Torsional levels of 4-chlorophenol

Let φ be the C–C–O–H dihedral angle of 4-chlorophenol (SMILES Oc1ccc(Cl)cc1). In cm⁻¹, on 2π-periodic functions,

H = −F d²/dφ² + V, F = 21, V = 573 − 594 cos 2φ + 21 cos 4φ.

V was fitted to MP2/def2-TZVP energies along a relaxed scan (rms error 0.9 cm⁻¹), and F to the inverse reduced moment of inertia; the rounded numbers define H. Let E₀ < E₁ < … be the levels whose states are even in φ and have period π. Bound the ground level E₀ and the spacings above it, and find what they prove about the shape of 4-chlorophenol. All claims are about this model, not about experiment.

Bounds, including derived ones, the tabulated min U and any figure marked "at least", are rounded outwards (lower ones down, upper ones up). Percentages come from the printed numbers.

Between 0° and 90°, V peaks at 90° (1188.0). The well at 0° has V = 0.00 and V″ = 2040.0, so its harmonic quantum is √(2·21·2040.0) = 292.71 and its harmonic ground level 146.36.

For any S(φ), Barta's inequality with exp S gives E₀ ≥ min U, where U = V − 21(S″ + S′²). A cosine series S makes U a polynomial in cos 2φ, whose minimum is checked by Sturm's theorem.

S = 1.63 cos 2φ gives U ≈ 461.4 − 457.1 cos 2φ + 132.6 cos 4φ, with the minimum 131.9 at 15°.

S = 2.1789 cos 2φ − 0.1234 cos 4φ gives a U with the minima 141.57 at 0° and 141.54 at 26°.

S = 2.4248 cos 2φ − 0.2202 cos 4φ + 0.0175 cos 6φ gives a U with the minima 142.836 at 10° and 142.846 at 34°.

cosines in S | best min U found | distance to the upper bound 143.227536, relative to the zero-point energy 143 | time
1 | 131.8 | 8.0% | 80 ms
2 | 141.5 | 1.2% | 100 ms
3 | 142.83 | 0.28% | 100 ms
4 | 143.10 | 0.089% | 200 ms
6 | 143.206 | 0.015% | 300 ms
8 | 143.2216 | 0.0042% | 500 ms
12 | 143.2264 | 0.00079% | 1.0 s

Excited levels need another argument. Keep cos mφ for even m ≤ M. Within the omitted waves H ≥ 21m², and only the first 2 of them couple back, so a finite matrix bounds every level from below. That floor passes E₁ only from m ≈ √(683.1/21) = 5.7. The upper ends are Ritz values, and the results after this table use M = 14.

M | E₀ | E₁ | time
6 | [143.15, 143.39] | [675, 692] | 7 ms
8 | [143.2269, 143.2294] | [682.98, 683.33] | 5 ms
10 | [143.227534, 143.227543] | [683.0859, 683.0885] | 5 ms
12 | [143.227535, 143.227536] | [683.086472, 683.086478] | 6 ms
14 | [143.227535, 143.227536] | [683.086473, 683.086474] | 5 ms

In this table Barta's bound with 4 cosines is passed at M = 6. The lowest harmonic level, 146.36, is too high by at least 3.1.

With E₁ in [683.086473, 683.086474], the spacing E₁ − E₀ is 539.85 to 539.86. The same truncation works in the other sectors, where the bounds are subtracted before rounding. Among sin mφ with even m, the lowest level is 279.03 to 279.04 above E₀. Among cos mφ with odd m, the lowest level is 0.0013241 to 0.0013242 above E₀. Among sin mφ with odd m, the lowest level is 278.97 to 278.98 above E₀. E₀ is about 1044.8 below the lowest peak, at 90°.

Gaps and ratios use the printed bounds unless stated. Intermediate decimals and uncertified values are each rounded from full precision.